Band minimum with Rashba spin–orbit coupling, in a hexagonal lattice with plane group p3

A spin-½ particle in the infinite plane has H = p² + 1.5 p₁σy − 1.5 p₂σx + V, where p₁ and p₂ are the components of −i∇ along ∇x and across it (on the side of ∇y), and

V = 0.4 C₁ + 0.3 C₂
C₁ = cos x + cos y + cos(x − y)
C₂ = sin(3x − y) − sin(2x − 3y) − sin(x + 2y)

The coordinates are the phases bᵢ·r of the cell's reciprocal basis, so ∇² = ∂x² + ∂x∂y + ∂y², with energies in units of ħ²b₁²/2m. Reciprocal vectors G = (h, j) have integer entries, and |G|² = h² + hj + j². Bound its least energy E₁ over all Bloch vectors.

Bounds are rounded outwards (lower ones down, upper ones up), and squared distances are rounded up. Percentages come from the printed numbers.

Term by term V ≥ −(0.4×3 + 0.3×3) = −2.1, and subdividing the cell proves V ≥ v = −1.38. First bound E₀, the least energy of p² + V, whose eigenfunction is positive and so fully symmetric.

function | t = p² | mean square
f₁ = 1 | 0 | 1
f₂ = cos x + cos y + cos(x − y) | 1 | 3/2
f₃ = cos(2x − y) + cos(x − 2y) + cos(x + y) | 3 | 3/2
f₄ = sin(2x − y) − sin(x − 2y) − sin(x + y) | 3 | 3/2
f₅ = cos 2x + cos 2y + cos(2x − 2y) | 4 | 3/2
f₆ = sin 2x − sin 2y − sin(2x − 2y) | 4 | 3/2
f₇ = sin(3x − y) − sin(2x − 3y) − sin(x + 2y) | 7 | 3/2
f₈ = sin(3x − 2y) − sin(2x + y) − sin(x − 3y) | 7 | 3/2
f₉ = sin 3x − sin 3y − sin(3x − 3y) | 9 | 3/2
f₁₀ = sin(4x − 2y) − sin(2x − 4y) − sin(2x + 2y) | 12 | 3/2
f₁₁ = sin(4x − y) − sin(3x − 4y) − sin(x + 3y) | 13 | 3/2

C₁f₁ = f₂
C₂f₁ = f₇
Vf₁ = 0.4 f₂ + 0.3 f₇
C₁f₂ = (3/2) f₁ + f₂ + f₃ + (1/2) f₅
C₂f₂ = (1/2) f₄ + (1/2) f₆ + (1/2) f₈ + (1/2) f₉ + (1/2) f₁₀ + (1/2) f₁₁
Vf₂ = 0.6 f₁ + 0.4 f₂ + 0.4 f₃ + 0.15 f₄ + 0.2 f₅ + 0.15 f₆ + 0.15 f₈ + 0.15 f₉ + 0.15 f₁₀ + 0.15 f₁₁

Orthogonal to f₁ and f₂, p² + V ≥ t + v ≥ 1 − 1.38 = −0.38. So E = −0.381 is a lower bound if the Schur complement of p² + V − E on f₁ and f₂ is nonnegative. Each other function lowers that by at most the product of its couplings over t + v − E, which leaves [[a, b], [b, c]], with
a = 0.381 − 0.135/6.001 ≥ 0.3585
c = 2.6715 − 0.27375/2.001 − 0.09375/3.001 − 0.03375/6.001 − 0.03375/8.001 − 0.03375/11.001 − 0.03375/12.001 ≥ 2.4877
b = 0.6
As a > 0 and ac ≥ b², E₀ ≥ −0.381. From above, f₁ + u f₂ has energy (1.2 u + 2.1 u²)/(1 + 1.5 u²), and u = −0.26 gives E₀ ≤ −0.154. More functions give −0.1802 ≤ E₀ ≤ −0.1801.

Without V the least energy is min [p² − 1.5 |p|] = −0.5625, so E₁ ≥ −1.943. Multiplying the minimizing spinor plane wave by that eigenfunction gives E₁ ≤ E₀ − 0.5625 ≤ −0.742. Completing squares, H = (p₁ + 0.75σy)² + (p₂ − 0.75σx)² − 1.125 + V. A gauge field, even a matrix one, can't bring the kinetic energy below that of the spinor's modulus, so this diamagnetic inequality gives E₁ ≥ E₀ − 1.125 ≥ −1.306. Or give a share s of p² to the spin terms and the rest to V, and add the two parts' least energies. These rows include the best of s = 0.1, 0.2, …, 0.9:

s | spin part ≥ | lattice part ≥ | E₁ ≥
0.5 | −1.125 | −0.278 | −1.403
0.7 | −0.804 | −0.374 | −1.178
0.9 | −0.625 | −0.694 | −1.319

V's symmetries, with the spin turned to match, and time reversal leave 1/6 of the zone, a triangle with corners Γ = (0, 0), K′ = (2/3, −1/3) and K = (1/3, 1/3). Keep 146 spinor waves, and use H ≥ p² − 1.5 |p| − 1.38 on the rest, with |p| ≥ |G| − max |k|, in a Schur complement at energy 0.4, to get a lower matrix. Cut the domain into cells, and let μ be the lower matrix's least eigenvalue at k, which is at most the lowest band there. For any point c, μ − |k − c|² is concave in k, so its least value at the corners bounds the whole cell. With rounded entries, eight triangles give E₁ ≥ −0.901:

corners | μ there | c | squared distance to c | least difference
Γ, (1/6, −1/12), (1/6, 1/6) | −0.860, −0.880, −0.880 | (0.16, 0.04) | 0.034, 0.015, 0.017 | −0.897
(1/6, −1/12), (1/4, 0), (1/6, 1/6) | −0.880, −0.882, −0.880 | (0.17, 0.04) | 0.016, 0.005, 0.016 | −0.896
(1/6, −1/12), (1/3, −1/6), (1/4, 0) | −0.880, −0.880, −0.882 | (0.25, −0.08) | 0.008, 0.008, 0.007 | −0.889
(1/6, 1/6), (1/3, −1/6), (1/3, 1/12) | −0.880, −0.880, −0.868 | (0.25, 0) | 0.021, 0.021, 0.021 | −0.901
(1/6, 1/6), (1/3, 1/12), K | −0.880, −0.868, −0.845 | (0.22, 0.22) | 0.009, 0.017, 0.039 | −0.889
(1/3, −1/6), (1/2, 0), (1/3, 1/12) | −0.880, −0.840, −0.868 | (0.33, −0.07) | 0.010, 0.046, 0.025 | −0.893
(1/3, −1/6), K′, (1/2, 0) | −0.880, −0.845, −0.840 | (0.43, −0.18) | 0.009, 0.044, 0.050 | −0.890
(1/3, 1/12), (1/2, 0), K | −0.868, −0.840, −0.845 | (0.33, 0.16) | 0.006, 0.028, 0.031 | −0.876

Ritz's value at (1/4, −1/8), found by the bisection below, gives E₁ ≤ −0.88243. The slack is the distance to the best upper bound, as a share of E₀ − E₁ ≈ 0.702. Now bisect the worst cell repeatedly, each half keeping its parent's bound if that is better. Here the corner values and distances aren't rounded.

method | E₁ ≥ | slack | time
diamagnetic | −1.306 | 60% | –
sharing, s = 0.7 | −1.178 | 42% | –
one triangle | −0.961 | 11% | 24 ms
eight triangles | −0.901 | 2.6% | 0.3 s
30 triangles | −0.8852 | 0.39% | 0.9 s
120 triangles | −0.88261 | 0.026% | 3.0 s

So −0.88261 ≤ E₁ ≤ −0.88243. At Γ the band is at least −0.860, so the minimum isn't there. The spin terms gain between 1.24 and 1.25 times what they do without V. At other couplings:

spin–orbit terms times | E₀ − E₁ | without V | a near-best k
0.5 | [0.200, 0.201] | 0.141 | (0.33, 0.33)
1 | [0.702, 0.703] | 0.563 | (0.25, −0.13)
1.5 | [1.470, 1.472] | 1.266 | (0.19, 0)